Kerr modes with pair creation on an infinite chain of linked triangles

The a are boson annihilation operators, with no limit on the numbers n = a†a. H is the sum of h over all shifts of the site numbers by multiples of 3. Enclose the ground-state energy per cell, e₀, for
  (a) h = 2a₁†a₁ − 4a₂†a₂ − 4a₃†a₃ + a₁†²a₁² + a₂†²a₂² + a₃†²a₃² − (4a₂ + 4a₃ + 2a₁a₂ + 3a₁a₃ + 3a₂a₃ + 3a₃a₄ + h.c.)
  (b) h = 2a₁†a₁ + 2a₂†a₂ + 2a₃†a₃ + a₁†²a₁² + a₂†²a₂² + a₃†²a₃² − (2a₁ + 12a₂ + 12a₃ + 2a₁a₂ + 6a₁a₃ + 6a₂a₃ + 2a₃a₄ + h.c.)
  (c) h = −8a₁†a₁ − 8a₂†a₂ − 8a₃†a₃ + a₁†²a₁² + a₂†²a₂² + 3a₃†²a₃² − (2a₁ + 2a₂ + 2a₃ + 2a₁a₂ + 2a₁a₃ + 2a₂a₃ + 2a₃a₄ + h.c.)
  (d) h = 4a₁†a₁ − 2a₂†a₂ − 2a₃†a₃ + a₁†²a₁² + 3a₂†²a₂² + a₃†²a₃² − (8a₁ + 6a₂ + 3a₃ + 6a₁a₂ + 6a₁a₃ + 6a₂a₃ + 2a₃a₄ + h.c.)

Bounds are rounded outwards (lower ones down, upper ones up). Percentages come from the rounded numbers as printed.

(a) With |A|² = A†A, put each term that changes the n's into a square:
  (1/6)|4a₁ − 3a₂†|² = 3/2 + (8/3)a₁†a₁ + (3/2)a₂†a₂ − (2a₁a₂ + h.c.)
  (1/4)|4a₁ − 3a₃†|² = 9/4 + 4a₁†a₁ + (9/4)a₃†a₃ − (3a₁a₃ + h.c.)
  3|a₂ − a₃†|² = 3 + 3a₂†a₂ + 3a₃†a₃ − (3a₂a₃ + h.c.)
  3|a₃ − a₄†|² = 3 + 3a₃†a₃ + 3a₄†a₄ − (3a₃a₄ + h.c.)
  (2/5)|−5 + 2a₂|² = 10 + (8/5)a₂†a₂ − (4a₂ + h.c.)
  (4/3)|−3 + a₃|² = 12 + (4/3)a₃†a₃ − (4a₃ + h.c.)
Since a†²a² = n(n − 1), what is left, up to shifts, is −127/4 and a function of each whole number n:
  n₁(n₁ − 1) − (23/3)n₁ ≥ −56/3, at n₁ = 4
  n₂(n₂ − 1) − (101/10)n₂ ≥ −153/5, at n₂ = 6
  n₃(n₃ − 1) − (163/12)n₃ ≥ −637/12, at n₃ = 7
The squares are nonnegative, so adding all this gives e₀ ≥ −1341/10 = −134.1.

For an upper bound, take coherent states with α = (2, 2.5, 2.5) in every cell, which replace each a and a† by its α. Then ⟨h⟩ = 2·4 − 4·6.25 − 4·6.25 + 16 + 39.0625 + 39.0625 − 8·2.5 − 8·2.5 − 4·5 − 6·5 − 6·6.25 − 6·5 = −105.375.

Hence −134.1 ≤ e₀ ≤ −105.375, a gap of 27% of the trial energy's depth below the vacuum (at 0).

(b) Take
  2|a₁ − a₂†|² = 2 + 2a₁†a₁ + 2a₂†a₂ − (2a₁a₂ + h.c.)
  (3/10)|5a₁ − 4a₃†|² = 24/5 + (15/2)a₁†a₁ + (24/5)a₃†a₃ − (6a₁a₃ + h.c.)
  (3/10)|5a₂ − 4a₃†|² = 24/5 + (15/2)a₂†a₂ + (24/5)a₃†a₃ − (6a₂a₃ + h.c.)
  2|a₃ − a₄†|² = 2 + 2a₃†a₃ + 2a₄†a₄ − (2a₃a₄ + h.c.)
  |−2 + a₁|² = 4 + a₁†a₁ − (2a₁ + h.c.)
  (6/5)|−5 + 2a₂|² = 30 + (24/5)a₂†a₂ − (12a₂ + h.c.)
  4|−3 + a₃|² = 36 + 4a₃†a₃ − (12a₃ + h.c.)
What is left, up to shifts, is −418/5 and
  n₁(n₁ − 1) − (21/2)n₁ ≥ −33, at n₁ = 6
  n₂(n₂ − 1) − (123/10)n₂ ≥ −441/10, at n₂ = 7
  n₃(n₃ − 1) − (68/5)n₃ ≥ −266/5, at n₃ = 7
So e₀ ≥ −2139/10 = −213.9.

For an upper bound, take coherent states with α = (2.2, 2.4, 2.6) in every cell. Then ⟨h⟩ = 2·4.84 + 2·5.76 + 2·6.76 + 23.4256 + 33.1776 + 45.6976 − 4·2.2 − 24·2.4 − 24·2.6 − 4·5.28 − 12·5.72 − 12·6.24 − 4·5.72 = −179.2992.

Hence −213.9 ≤ e₀ ≤ −179.2992, a gap of 19% of the trial energy's depth below the vacuum (at 0).

(c) Take
  2|a₁ − a₂†|² = 2 + 2a₁†a₁ + 2a₂†a₂ − (2a₁a₂ + h.c.)
  (1/6)|3a₁ − 4a₃†|² = 8/3 + (3/2)a₁†a₁ + (8/3)a₃†a₃ − (2a₁a₃ + h.c.)
  (1/6)|3a₂ − 4a₃†|² = 8/3 + (3/2)a₂†a₂ + (8/3)a₃†a₃ − (2a₂a₃ + h.c.)
  (1/3)|3a₃ − 2a₄†|² = 4/3 + 3a₃†a₃ + (4/3)a₄†a₄ − (2a₃a₄ + h.c.)
  (2/3)|−3 + a₁|² = 6 + (2/3)a₁†a₁ − (2a₁ + h.c.)
  (2/3)|−3 + a₂|² = 6 + (2/3)a₂†a₂ − (2a₂ + h.c.)
  |−2 + a₃|² = 4 + a₃†a₃ − (2a₃ + h.c.)
What is left, up to shifts, is −74/3 and
  n₁(n₁ − 1) − (27/2)n₁ ≥ −105/2, at n₁ = 7
  n₂(n₂ − 1) − (73/6)n₂ ≥ −259/6, at n₂ = 7
  3n₃(n₃ − 1) − (52/3)n₃ ≥ −34, at n₃ = 3
So e₀ ≥ −463/3 ≥ −154.3334.

For an upper bound, take coherent states with α = (2.6, 2.4, 1.8) in every cell. Then ⟨h⟩ = −8·6.76 − 8·5.76 − 8·3.24 + 45.6976 + 33.1776 + 3·10.4976 − 4·2.6 − 4·2.4 − 4·1.8 − 4·6.24 − 4·4.68 − 4·4.32 − 4·4.68 = −122.592.

Hence −154.3334 ≤ e₀ ≤ −122.592, a gap of 26% of the trial energy's depth below the vacuum (at 0).

(d) Take
  (3/10)|4a₁ − 5a₂†|² = 15/2 + (24/5)a₁†a₁ + (15/2)a₂†a₂ − (6a₁a₂ + h.c.)
  6|a₁ − a₃†|² = 6 + 6a₁†a₁ + 6a₃†a₃ − (6a₁a₃ + h.c.)
  |3a₂ − 2a₃†|² = 4 + 9a₂†a₂ + 4a₃†a₃ − (6a₂a₃ + h.c.)
  2|a₃ − a₄†|² = 2 + 2a₃†a₃ + 2a₄†a₄ − (2a₃a₄ + h.c.)
  (4/5)|−5 + 2a₁|² = 20 + (16/5)a₁†a₁ − (8a₁ + h.c.)
  3|−2 + a₂|² = 12 + 3a₂†a₂ − (6a₂ + h.c.)
  |−3 + a₃|² = 9 + a₃†a₃ − (3a₃ + h.c.)
What is left, up to shifts, is −121/2 and
  n₁(n₁ − 1) − 12n₁ ≥ −42, at n₁ = 6
  3n₂(n₂ − 1) − (43/2)n₂ ≥ −50, at n₂ = 4
  n₃(n₃ − 1) − 15n₃ ≥ −64, at n₃ = 8
So e₀ ≥ −433/2 = −216.5.

For an upper bound, take coherent states with α = (2.4, 1.8, 2.8) in every cell. Then ⟨h⟩ = 4·5.76 − 2·3.24 − 2·7.84 + 33.1776 + 3·10.4976 + 61.4656 − 16·2.4 − 12·1.8 − 6·2.8 − 12·4.32 − 12·6.72 − 12·5.04 − 4·6.72 = −169.624.

Hence −216.5 ≤ e₀ ≤ −169.624, a gap of 28% of the trial energy's depth below the vacuum (at 0).